A massless particle in a harmonic trap with a Gaussian plug: local-energy bounds for a nonlocal operator

In the continuum in three dimensions (ħ = c = 1), H = |p| + V(r), where |p| = √(−∇²) and V = r²/2 + 5e^(−0.5r²). Bound the lowest level E for ℓ = 0, ℓ = 1 and ℓ = 3. Gaps are relative to the kinetic energy.

Bounds are rounded outwards (lower ones down, upper ones up). Gaps come from the printed numbers.

Dividing out r^ℓ turns each sector into the radial problem in D = 3 + 2ℓ dimensions. The kernel of |p| is negative off the diagonal, so Barta's inequality survives: E ≥ inf L, with L = V + (|p|ψ)/ψ, for any positive ψ. Take ψ = z^h Q(z), with z = a²/(a² + r²), h = (D + 1)/2 and a polynomial Q. Since z^h is the Poisson kernel, |p| acts on it by a derivative in a, and further derivatives give |p|z^(h+j) = z^h Tⱼ(z)/a, with T₀ = 2hz − 1 and Tⱼ₊₁ = Tⱼ + [Tⱼ/2 − (1 − z)(hTⱼ + zTⱼ′)]/(h + j). For each number of terms, a is chosen anew and linear programs choose Q, which is rounded to integers, and interval arithmetic proves each infimum. The tables show L at a few radii, the Ritz upper bound from the same functions, and the gap between the two bounds.

For ℓ = 0, D = 3, and the recursion starts with T₀ = −1 + 4z, T₁ = −1/4 − 2z + 6z², T₂ = −1/8 − z/2 − 3z² + 8z³ and T₃ = −5/64 − z/4 − 3z²/4 − 4z³ + 10z⁴.
- a = 3 and Q = 1 give L = V + (−1 + 4z)/3 ≥ 3.24, tightest at r ≈ 1.9. This ψ has ⟨|p|⟩ = 1/2 and ⟨V⟩ ≈ 5.4995.
- a = 2 and Q = 6 − 5z give L = V + (−19 + 136z − 120z²)/(8Q) ≥ 3.34, tightest at r ≈ 1.9.
- a = 1.5 and Q = 11 − 23z + 13z² give L = V + (−55 + 668z − 1416z² + 832z³)/(12Q) ≥ 3.43, tightest at r ≈ 1.9.
- a = 4 and Q = 40 − 196z + 310z² − 152z³ give L = V + (−143 + 3480z − 15936z² + 24704z³ − 12160z⁴)/(32Q) ≥ 3.56, tightest at r ≈ 1.9.
terms | L(0.4) | L(1.2) | L(2) | L(5) | L(12) | lower | upper | gap | lower bound's time
1 | 5.672 | 3.970 | 3.266 | 12.520 | 71.75 | 3.24 | 5.9995 | 316% | 9 ms
2 | 4.782 | 4.021 | 3.355 | 12.441 | 71.67 | 3.34 | 4.5354 | 137% | 0.1 s
3 | 5.810 | 3.820 | 3.448 | 12.418 | 71.65 | 3.43 | 4.1888 | 87% | 0.2 s
4 | 4.322 | 3.976 | 3.584 | 12.024 | 72.09 | 3.56 | 4.1104 | 63% | 0.4 s
With up to eight terms Ritz reaches 3.8533, which leaves a gap of 34% of the kinetic energy, itself about 0.873.

For ℓ = 1, D = 5, and the recursion starts with T₀ = −1 + 6z, T₁ = −1/6 − 2z + 8z², T₂ = −1/16 − 3z/8 − 3z² + 10z³ and T₃ = −1/32 − 3z/20 − 3z²/5 − 4z³ + 12z⁴.
- a = 2.5 and Q = 1 give L = V + (−2 + 12z)/5 ≥ 3.73, tightest at r ≈ 2.0. This ψ has ⟨|p|⟩ = 1 and ⟨V⟩ ≈ 4.0918.
- a = 1.5 and Q = 6 − 15z + 10z² give L = V + (−33 + 498z − 1200z² + 800z³)/(12Q) ≥ 3.91, tightest at r ≈ 1.1 and 2.0.
- a = 4 and Q = 25 − 114z + 169z² − 79z³ give L = V + (−2255 + 52236z − 219456z² + 320960z³ − 151680z⁴)/(640Q) ≥ 3.99, tightest at r ≈ 1.9.
- With two terms the search removed under 15% of the error, so no bound is listed.
terms | L(0.4) | L(1.2) | L(2.5) | L(5) | L(12) | lower | upper | gap | lower bound's time
1 | 6.64 | 4.70 | 4.14 | 12.58 | 71.70 | 3.73 | 5.092 | 106% | 5 ms
3 | 9.02 | 4.01 | 4.25 | 12.51 | 71.63 | 3.91 | 4.527 | 48% | 0.2 s
4 | 4.82 | 4.42 | 4.27 | 12.77 | 72.11 | 3.99 | 4.388 | 31% | 0.3 s
With up to eight terms Ritz reaches 4.234, which leaves a gap of 19% of the kinetic energy, itself about 1.29.

For ℓ = 3, D = 9, and the recursion starts with T₀ = −1 + 10z, T₁ = −1/10 − 2z + 12z², T₂ = −1/40 − z/4 − 3z² + 14z³ and T₃ = −1/112 − z/14 − 3z²/7 − 4z³ + 16z⁴.
- a = 2.5 and Q = 1 give L = V + (−2 + 20z)/5 ≥ 4.7, tightest at r ≈ 2.1. This ψ has ⟨|p|⟩ = 9/5 and ⟨V⟩ ≈ 3.7863.
- a = 4 and Q = 10 − 37z + 35z² give L = V + (−287 + 6610z − 21960z² + 19600z³)/(160Q) ≥ 4.85, tightest at r ≈ 2.1.
- a = 2.5 and Q = 267 − 2354z + 7843z² − 12076z³ + 8719z⁴ − 2393z⁵ give L ≥ 5.033, tightest at r ≈ 3.2.
- With two or four terms the search removed under 15% of the error, so no bound is listed.
terms | L(0.4) | L(1.2) | L(2.5) | L(5) | L(12) | lower | upper | gap | lower bound's time
1 | 8.20 | 6.00 | 4.94 | 12.90 | 71.77 | 4.7 | 5.587 | 42% | 7 ms
3 | 7.75 | 5.91 | 5.02 | 13.29 | 72.16 | 4.85 | 5.265 | 20% | 0.2 s
6 | 8.376 | 5.096 | 5.075 | 13.408 | 72.07 | 5.033 | 5.0809 | 2.3% | 1.9 s
With up to eight terms Ritz reaches 5.0771, which leaves a gap of 2.1% of the kinetic energy, itself about 2.10.

The step from ℓ = 0 to ℓ = 1 is between 0.13 and 0.68.